A one-dimensional complex ABCD with contact forces

The real line holds one particle A of mass 3 and charge −1, one particle B of mass 1 and charge −1, one particle C of mass 1 and charge 1 and one particle D of mass 3 and charge 3. H = Σpᵢ²/2mᵢ + Σgᵢⱼδ(xᵢ − xⱼ) over six pairs (ħ = 1), with the charges' products g(AB) = 1, g(AC) = −1, g(AD) = −3, g(BC) = −1, g(BD) = −3 and g(CD) = 3. Is ABCD stable, and where is the bottom E of its spectrum?

Decimal bounds are rounded outwards (lower ones down, upper ones up). Percentages come from the printed bounds.

A pair of reduced mass μ has the cusp exp(−κ|x|), with κ = −μg: κ(AB) = −1 × 3/4 = −3/4, κ(AC) = 1 × 3/4 = 3/4, κ(AD) = 3 × 3/2 = 9/2, κ(BC) = 1 × 1/2 = 1/2, κ(BD) = 3 × 3/4 = 9/4 and κ(CD) = −3 × 3/4 = −9/4. So AC is bound at −½ × 3/4 × 1 = −3/8, AD is bound at −½ × 9/2 × 3 = −27/4, BC is bound at −½ × 1/2 × 1 = −1/4 and BD is bound at −½ × 9/4 × 3 = −27/8.

Hall–Post: the internal kinetic energy is the sum of the pairs' relative ones with weights (mᵢ + mⱼ)/8, and each weight divides that pair's energy. Dropping the AB and CD repulsion leaves E ≥ −(3/8)/(1/2) − (27/4)/(3/4) − (1/4)/(1/4) − (27/8)/(1/2) = −35/2 = −17.5000.

Barta: E is at least the least Hψ/ψ of any positive ψ. The product ψ of the six cusps cancels every δ, and decays in each gap at the rate a = Σκ of the pairs spanning it. With vᵢ = −∂ᵢ ln ψ/mᵢ, the twelve orderings up to reflection have
ordering | a | v | Hψ/ψ = −Σ½mv²
ABCD | 9/2, 8, 9/2 | −3/2, −7/2, 7/2, 3/2 | −19
ABDC | 9/2, 8, −1 | −3/2, −7/2, 3, −1 | −47/2
ACBD | 9/2, 2, 9/2 | −3/2, 5/2, −5/2, 3/2 | −13
ACDB | 9/2, 2, 2 | −3/2, 5/2, 0, 2 | −17/2
ADBC | 9/2, 0, −1 | −3/2, 3/2, 1, −1 | −31/4
ADCB | 9/2, 0, 2 | −3/2, 3/2, −2, 2 | −43/4
BACD | 2, 8, 9/2 | −2, −2, 7/2, 3/2 | −35/2
BADC | 2, 8, −1 | −2, −2, 3, −1 | −22
BCAD | 2, 0, 9/2 | −2, 2, −3/2, 3/2 | −43/4
BDAC | 2, 2, −1 | −2, 0, 1, −1 | −4
CABD | −1, 2, 9/2 | 1, −1, −5/2, 3/2 | −17/2
CBAD | −1, 0, 9/2 | 1, −1, −3/2, 3/2 | −31/4
The least value, in ABDC, proves E ≥ −47/2 = −23.5000. The rate between C and ABD is −1, so ψ is not normalizable and is no trial state.

The v need not be a gradient. Squaring ∂ᵢ + mᵢvᵢ proves E ≥ −max Σ½mv² whenever the separation speeds of two neighbours, before and after their exchange, add up to at least −2g: −2 for AB, 2 for AC, 6 for AD, 2 for BC, 6 for BD and −6 for CD. The optimum rounds to this, with v reversed and negated in mirror images.
ordering | v | Σ½mv²
ABCD | −0.69, −1.85, 3.56, 0.11 | 8.78035
ABDC | −0.83, −2.72, 1.74, 0.01 | 9.274
ACBD | −1.39, 1.56, −1.77, 1.47 | 8.92275
ACDB | −1.37, 2.43, −0.28, 2.52 | 9.0606
ADBC | −1.85, 0.82, 2.36, 0.75 | 9.2084
ADCB | −1.42, 1.41, −1.81, 1.8 | 9.2648
BACD | −0.46, −1.15, 3.75, 0.05 | 9.12455
BADC | −1.32, −1.43, 1.88, 0 | 9.24015
BCAD | −1.3, 1.3, −1.59, 1.58 | 9.22675
BDAC | −2.56, −0.92, 1.77, 0 | 9.24575
CABD | 0, −0.9, −2.6, 1.76 | 9.2414
CBAD | −0.5, −1.1, −1.4, 1.93 | 9.25735
In BDAC, for instance, BD has 1.64 + 4.36 = 6 with DBAC, DA has 2.69 + 3.31 = 6 with BADC and AC has −1.77 + 3.8 = 2.03 with BDCA. Hence E ≥ −9.274.

For an upper bound, let the rate in a gap depend freely on the two groups that it separates: a = 4.4 for A–BCD, 1.9 for B–ACD, 0.01 for C–ABD, 6.2 for D–ABC, 6.3 for AB–CD, 4.4 for AC–BD and 1.9 for AD–BC.
ordering | probability | v | Σ½mv² | contacts Σga
ABCD | 0.0001 | −22/15, −1.9, 0.1, 31/15 | 11.44 | 4.4 − 6.3 + 18.6 = 16.7
ABDC | 0.0748 | −22/15, −1.9, 629/300, 0.01 | 11.63 | 4.4 − 18.9 + 0.03 = −14.47
ACBD | 0.0002 | −22/15, 0, −1.8, 31/15 | 11.25 | −4.4 − 4.4 − 18.6 = −27.4
ACDB | 0.0006 | −22/15, 0, 5/6, 1.9 | 6.073 | −4.4 + 13.2 − 5.7 = 3.1
ADBC | 0.2482 | −22/15, 5/6, 1.89, 0.01 | 6.054 | −13.2 − 5.7 − 0.01 = −18.91
ADCB | 0.0013 | −22/15, 5/6, 0, 1.9 | 6.073 | −13.2 + 5.7 − 1.9 = −9.4
BACD | 0.0003 | −1.9, −22/15, 0.1, 31/15 | 11.44 | 1.9 − 6.3 + 18.6 = 14.2
BADC | 0.1733 | −1.9, −22/15, 629/300, 0.01 | 11.63 | 1.9 − 18.9 + 0.03 = −16.97
BCAD | 0.0009 | −1.9, 0, −43/30, 31/15 | 11.29 | −1.9 − 1.9 − 18.6 = −22.4
BDAC | 0.2482 | −1.9, −5/6, 439/300, 0.01 | 6.059 | −5.7 − 13.2 − 0.01 = −18.91
CABD | 0.0760 | −0.01, −439/300, −1.8, 31/15 | 11.24 | −0.01 + 4.4 − 18.6 = −14.21
CBAD | 0.1761 | −0.01, −1.89, −43/30, 31/15 | 11.27 | −0.01 + 1.9 − 18.6 = −16.71
The unrounded entries give E ≤ −8.7033, and sums of 3, 8 and 24 such functions give −8.7657, −8.8312 and −8.8516 (1.1 s).

Against E ≤ −8.8516, relative gaps are 98% for Hall–Post, 165% for Barta and 4.4% for the unrounded v, whose bound is −9.2430 (30 ms). Dropping the AB repulsion lowers that to −10.489. Dropping the CD repulsion lowers that to −10.292.

The same bound on the fragments gives thresholds of at least −9.1447 for C + ABD, −7 for AD + BC, at least −6.7501 for B + ACD, −15/4 for AC + BD, at least −3.4308 for A + BCD, at least −0.6014 for D + ABC and 0 for AB + CD. The upper bound is not below the value for C + ABD, so stability is left open.